Nucleation of superconductivity at a surface in a reversing magnetic field

The linearized Ginzburg–Landau operator H = −∂²/∂x² + (−i∂/∂y − A(x))² acts in the continuum half-plane, with ∂ψ/∂x = 0 at x = 0. The field B = A′ is −1 for 0 < x < 2, −0.5 for 2 < x < 3 and 1 for x > 3, and A(0) = 0. Enclose E, the bottom of the spectrum.

Bounds are rounded outwards (lower ones down, upper ones up), and the least values of G and the parabolas' minima are rounded down. Gaps come from the printed numbers.

Here A = −x, −½x − 1 and x − 5.5 in turn. For ψ = e^(iky)f(x), the potential for f is (A − k)², with lowest level E(k).

From above, take f = 11 + 20x − 4x² on 0 < x < 5.5, and 0 elsewhere.
x | ∫f² | ∫f′² | ∫Af² | ∫A²f²
0 to 2 | 7082/5 | 992/3 | −1810 | 93288/35
2 to 3 | 6361/5 | 16/3 | −57249/20 | 905327/140
3 to 5.5 | 2875/2 | 1720/3 | −60625/24 | 270625/56
The best k is ⟨A⟩ ≈ −1.74462, with energy 0.2204 + 3.3845 − 3.0437, so E ≤ 0.562.

At k = −1.8, for any continuous F, expanding ∫(f′ + Ff)² ≥ 0 bounds E(k) by the least of G = F′ − F² + (A + 1.8)².
x | F | G | least
0 to 0.5 | −1.08x | 2.16 − 3.6x − 0.1664x² | 0.318
0.5 to 1 | −0.54 | 2.9484 − 3.6x + x² | 0.348
1 to 1.5 | −0.9 + 0.36x | 2.79 − 2.952x + 0.8704x² | 0.320
1.5 to 2 | −0.96 + 0.4x | 2.7184 − 2.832x + 0.84x² | 0.331
2 to 2.5 | −0.8 + 0.32x | 0.32 − 0.288x + 0.1476x² | 0.334
2.5 to 3 | −0.3 + 0.12x | 0.67 − 0.728x + 0.2356x² | 0.322
3 to 3.5 | −0.9 + 0.32x | 13.2 − 6.824x + 0.8976x² | 0.311
3.5 to 4 | −1.32 + 0.44x | 12.3876 − 6.2384x + 0.8064x² | 0.322
4 to 4.5 | −1.32 + 0.44x | 12.3876 − 6.2384x + 0.8064x² | 0.336
above 4.5 | −3.84 + x | −0.0556 + 0.28x | 1.204
The boundary term has the right sign, as F(0) = 0 ≥ 0, so E(−1.8) ≥ 0.311, against an uncertified estimate of 0.504.

Outside −5 ≤ k ≤ 2.5, |A − k| ≥ 2.5 for 0 ≤ x ≤ 3. Any zero of A − k then has 2.5 magnetic lengths of uniform field on each side. Cut out with Neumann ends, that oscillator starts above 0.98|B|, and the potential is higher everywhere else, so E(k) ≥ 0.98. In between, E(k) − k² is a minimum of functions linear in k, so it's concave and lies above its chords. Fine step potentials bound E(k) at each node:
k | E(k) ≥ | parabola below E back to the last node (rounded) | its minimum
−5 | 8.762 | – | –
−2.6 | 0.878 | k² + 4.3150k + 5.3370 | 0.878 at −2.6
−2 | 0.514 | k² + 3.9933k + 4.5007 | 0.514 at −2
−1.87 | 0.502 | k² + 3.7777k + 4.0694 | 0.501 at −1.89
−1.8 | 0.503 | k² + 3.6843k + 3.8947 | 0.501 at −1.842
−1.72 | 0.509 | k² + 3.5950k + 3.7340 | 0.502 at −1.798
−1.5 | 0.545 | k² + 3.3836k + 3.3705 | 0.508 at −1.69
−1.3 | 0.574 | k² + 2.9450k + 2.7125 | 0.544 at −1.47
−1 | 0.572 | k² + 2.2933k + 1.8653 | 0.550 at −1.15
−0.3 | 0.729 | k² + 1.5243k + 1.0963 | 0.515 at −0.76
0.7 | 0.999 | k² − 0.1300k + 0.6000 | 0.595 at 0.07
1.6 | 0.999 | k² − 2.3000k + 2.1190 | 0.796 at 1.15
2.5 | 0.999 | k² − 4.1000k + 4.9990 | 0.796 at 2.05
The weakest stretch, −1.87 to −1.8, gives E ≥ 0.501.

Finite elements at k = −1.849 give E ≤ 0.502422. Adding nodes where the bound is weakest, with each E(k) bounded to five places:
nodes | weakest k | lower | gap/max abs(B) | seconds
2 | −0.73 | −9.5 | 10 | 0.4
4 | −1.98 | −0.39 | 0.89 | 0.7
7 | −1.53 | 0.29 | 0.21 | 1
11 | −1.87 | 0.4983 | 0.0041 | 2
16 | −1.85 | 0.502361 | 6.1e-5 | 2
With 16 nodes, the parabolas stay above the unrounded upper bound outside [−1.87, −1.8], so any minimizing k lies there.

At k = −1.849, ⟨x⟩ ≈ 2.63, ⟨(A − k)²⟩ ≈ 0.279 and E″ ≈ 1.0, and the regions hold 0.2784, 0.3526 and 0.3690 of the state (uncertified). The band dips at least 0.497 below the bulk Landau level 1.